A moment bootstrap for the spinless t–V model on the square lattice at n = 1/2

Spinless fermions move on an infinite two-dimensional lattice. The bond vectors, in the lattice basis, are (1,0), (0,1). Each site has four bonds.

  H = Σ_bonds [−t T_ij + V q_i q_j],

with T_ij = c†_i c_j + h.c. and q_i = n_i − ½. Here t = 1 and V = 0.5. There are n = 1/2 fermions per site, and e is the ground-state energy per site. Which families of operators raise the lower bound on e most?

Bounds on e are rounded outwards (lower ones down, upper ones up), and a tiny safety margin can shift even round values. Gaps and percentages come from the rounded bounds.

For any operators O_a, the matrix ⟨O_a† O_b⟩ is positive semidefinite. The expectation values (moments) of a ground state averaged over the symmetries of H, particle–hole included, obey this. So the least energy of all symmetric moments that do, and that have the given density, is a lower bound, which a sum of squares certifies. Sites are named by position, so 10 is the site at (1,0). The equation of motion
  [c(11), H] = −[c(01) + c(10) + c(12) + c(21)] + 0.5 [q(01) + q(10) + q(12) + q(21)] c(11)
suggests which O to try.

Positive density matrices on single bonds, kept throughout, give e ≥ −2.2501. At that optimum the amplitudes g = ⟨c†_i c_j⟩ around a site have Σg² = 4 × 0.500² ≈ 1.000, above Pauli's limit ⟨n⟩(1 − ⟨n⟩) = 0.500 × 0.500 ≈ 0.250. Operators are taken from windows: those of radius 0 to 4, counted in bonds, around the sites 00 01 10 hold 3, 10, 21, 36 and 55 sites. Taking as O every c_i and c†_i in the largest window gives −1.0794. With windows of radius 0, 1, 2, 3 and 4 this bound is −1.6643, −1.1426, −1.1036, −1.0878 and −1.0794.

Upper bounds come from trial states. Uncorrelated sites, filled at random, have energy 0. A Hartree–Fock state in a doubled cell (densities that differ by up to 0.33 on equivalent sites) gives e ≤ −0.8581. Separate strips holding 9/10 of the bonds, in matrix-product states of bond dimension 50, give e ≤ −0.8129. A gap is the distance from a lower bound to −0.8581, relative to the energy 0.8581 gained over the uncorrelated sites.

Each round now tries every remaining family and keeps the best. One-site operators fill the window of radius 4, and the others that of radius 3, which has 56 bonds. Here a pair i, j is a bond; l is two bonds from i. Adjoints are included. The 7-site ρ is the density matrix of the sites 00 01 02 10 11 12 21. A ground state also has ⟨[H, O]⟩ = 0, which is tried for number-conserving O of low degree whose equation needs no new moments. Trials above a size limit were skipped. Each entry is the rise of the rounded lower bound, in percent of the distance 0.2213 from −1.0794 to the upper bound, and 0 stands for anything under 0.05.
family | new moments at first | round 1 | round 2 | round 3
{n_i, c†_i c_j} | 128 | 31.6 | 1.8 | 0.3
c_i c_j | 49 | 0 | 0 | 0
q_i c_j | 116 | 80.6 | kept | kept
q_i q_j | 49 | 0 | 0 | 0
c†_i c_l | 253 | 0 | 0 | 0
q_i c_l | 274 | 0 | not tried | not tried
7-site ρ | 309 | 65.8 | 2.4 | kept
⟨[H, O]⟩ = 0 | 0 | no equations | no equations | 0.1
Most of what 7-site ρ offered in round 1 is also supplied by q_i c_j. Most of what {n_i, c†_i c_j} offered in round 1 is also supplied by q_i c_j.

In the ladder each row adds to those above it. The last columns are some uncertified means at one optimum. Sums and limits use their unrounded values.
added | moments | largest matrix | seconds for this solve alone | lower bound | gap | T_ij | q_i q_j | Σg² | Pauli's limit
bonds only | 2 | 2 | <0.1 | −2.2501 | 162% | 1.000 | −0.250 | 1.000 | 0.250
c_i | 16 | 55 | <0.1 | −1.0794 | 26% | 0.415 | −0.250 | 0.172 | 0.250
q_i c_j | 132 | 167 | 0.6 | −0.9010 | 5.0% | 0.402 | −0.096 | 0.162 | 0.250
7-site ρ | 429 | 167 | 0.6 | −0.8956 | 4.4% | 0.403 | −0.089 | 0.163 | 0.250
{n_i, c†_i c_j} | 545 | 168 | 1 | −0.8949 | 4.3% | 0.404 | −0.087 | 0.163 | 0.250

From the bound −0.8949 after round 3, leaving out c_i costs 0.1035; q_i c_j costs 0.0364; 7-site ρ costs 0.0022; {n_i, c†_i c_j} costs 0.0007.

The gap 0.0368 of the best bound splits among the terms of H by the difference of their uncertified means:
term | coefficient per site | mean in the bound | in the best trial state | part of the gap
T_ij | −2 | 0.404 | 0.396 | 0.016
q_i q_j | 1 | −0.087 | −0.066 | 0.021

Result: −0.8949 ≤ e ≤ −0.8581, a gap of 4.3%.